One hole at infinite repulsion on a graph of eight sites and eight bonds

Seven electrons, at most one to a site, move with the hopping T for each spin, whose one-particle matrix is also called T. For this Hamiltonian H, enclose the lowest eigenvalue E₀, and compare it with the fully polarized states, for
  (a) T = (c₁†c₂ + 3c₂†c₃ + 2c₃†c₄ + c₃†c₅ + c₅†c₆ + 2c₅†c₇ + c₆†c₈ + 2c₇†c₈ + h.c.)
  (b) T = (c₁†c₂ + 3c₂†c₃ + 2c₃†c₄ + 2c₃†c₅ + 3c₅†c₆ + 3c₅†c₇ + 2c₆†c₈ + 2c₇†c₈ + h.c.)
  (c) T = (c₁†c₂ + c₂†c₃ + c₃†c₄ + c₃†c₅ + 2c₅†c₆ + 2c₅†c₇ + c₆†c₈ + c₇†c₈ + h.c.)
  (d) T = (c₁†c₂ + 2c₂†c₃ + c₃†c₄ + 2c₃†c₅ + c₅†c₆ + c₅†c₇ + c₆†c₈ + c₇†c₈ + h.c.)

Bounds are rounded outwards (lower ones down, upper ones up). Percentages come from the rounded numbers as printed.

(a) Split a state by the hole's site. Each hop maps one part unitarily onto another, so by Cauchy–Schwarz the energy is at least that of one particle whose amplitudes are the parts' norms, with every hopping negative (Nagaoka). For a positive vector, the least ratio of image to vector bounds that matrix from below. The negative hoppings map (2, 8, 10, 5, 5, 2, 4, 3) to (−8, −32, −39, −20, −20, −8, −16, −10), so E₀ ≥ −4.

Among polarized electrons the hole moves with −T. Here −T already has only negative hoppings, so a polarized state is a ground state. The amplitudes (1, 5, 6, 3, 3, 1, 2, 1) go to (−5, −19, −24, −12, −11, −4, −8, −5), and ⟨H⟩ = −338/86 = −169/43 ≤ −3.9302.

Hence −4 ≤ E₀ ≤ −3.9302, a gap of 1.8% of the trial energy's depth below the spectrum's mean (at 0). Numerically (uncertified) E₀ ≈ −3.9401, so the lower bound has 86% of the slack.

(b) The negative hoppings map (2, 9, 16, 6, 25, 18, 18, 13) to (−9, −50, −89, −32, −140, −101, −101, −72), so E₀ ≥ −101/18 ≥ −5.6112.

Here −T already has only negative hoppings, so a polarized state is a ground state. The amplitudes (0, 3, 5, 2, 8, 6, 6, 4) go to (−3, −15, −29, −10, −46, −32, −32, −24), and ⟨H⟩ = −1058/190 = −529/95 ≤ −5.5684.

Hence −5.6112 ≤ E₀ ≤ −5.5684, a gap of 0.77% of the trial energy's depth below the spectrum's mean (at 0). Numerically E₀ ≈ −5.5843, so the lower bound has 63% of the slack.

(c) The negative hoppings map (1, 3, 9, 3, 23, 17, 17, 11) to (−3, −10, −29, −9, −77, −57, −57, −34), so E₀ ≥ −57/17 ≥ −3.3530.

Here −T already has only negative hoppings, so a polarized state is a ground state. The amplitudes (0, 1, 3, 1, 7, 5, 5, 3) go to (−1, −3, −9, −3, −23, −17, −17, −10), and ⟨H⟩ = −394/119 ≤ −3.3109.

Hence −3.3530 ≤ E₀ ≤ −3.3109, a gap of 1.3% of the trial energy's depth below the spectrum's mean (at 0). Numerically E₀ ≈ −3.3183, so the lower bound has 82% of the slack.

(d) The negative hoppings map (6, 17, 25, 8, 20, 8, 8, 5) to (−17, −56, −82, −25, −66, −25, −25, −16), so E₀ ≥ −33/10 = −3.3.

Here −T already has only negative hoppings, so a polarized state is a ground state. The amplitudes (1, 4, 6, 2, 5, 2, 2, 1) go to (−4, −13, −20, −6, −16, −6, −6, −4), and ⟨H⟩ = −296/91 ≤ −3.2527.

Hence −3.3 ≤ E₀ ≤ −3.2527, a gap of 1.5% of the trial energy's depth below the spectrum's mean (at 0). Numerically E₀ ≈ −3.2594, so the lower bound has 86% of the slack.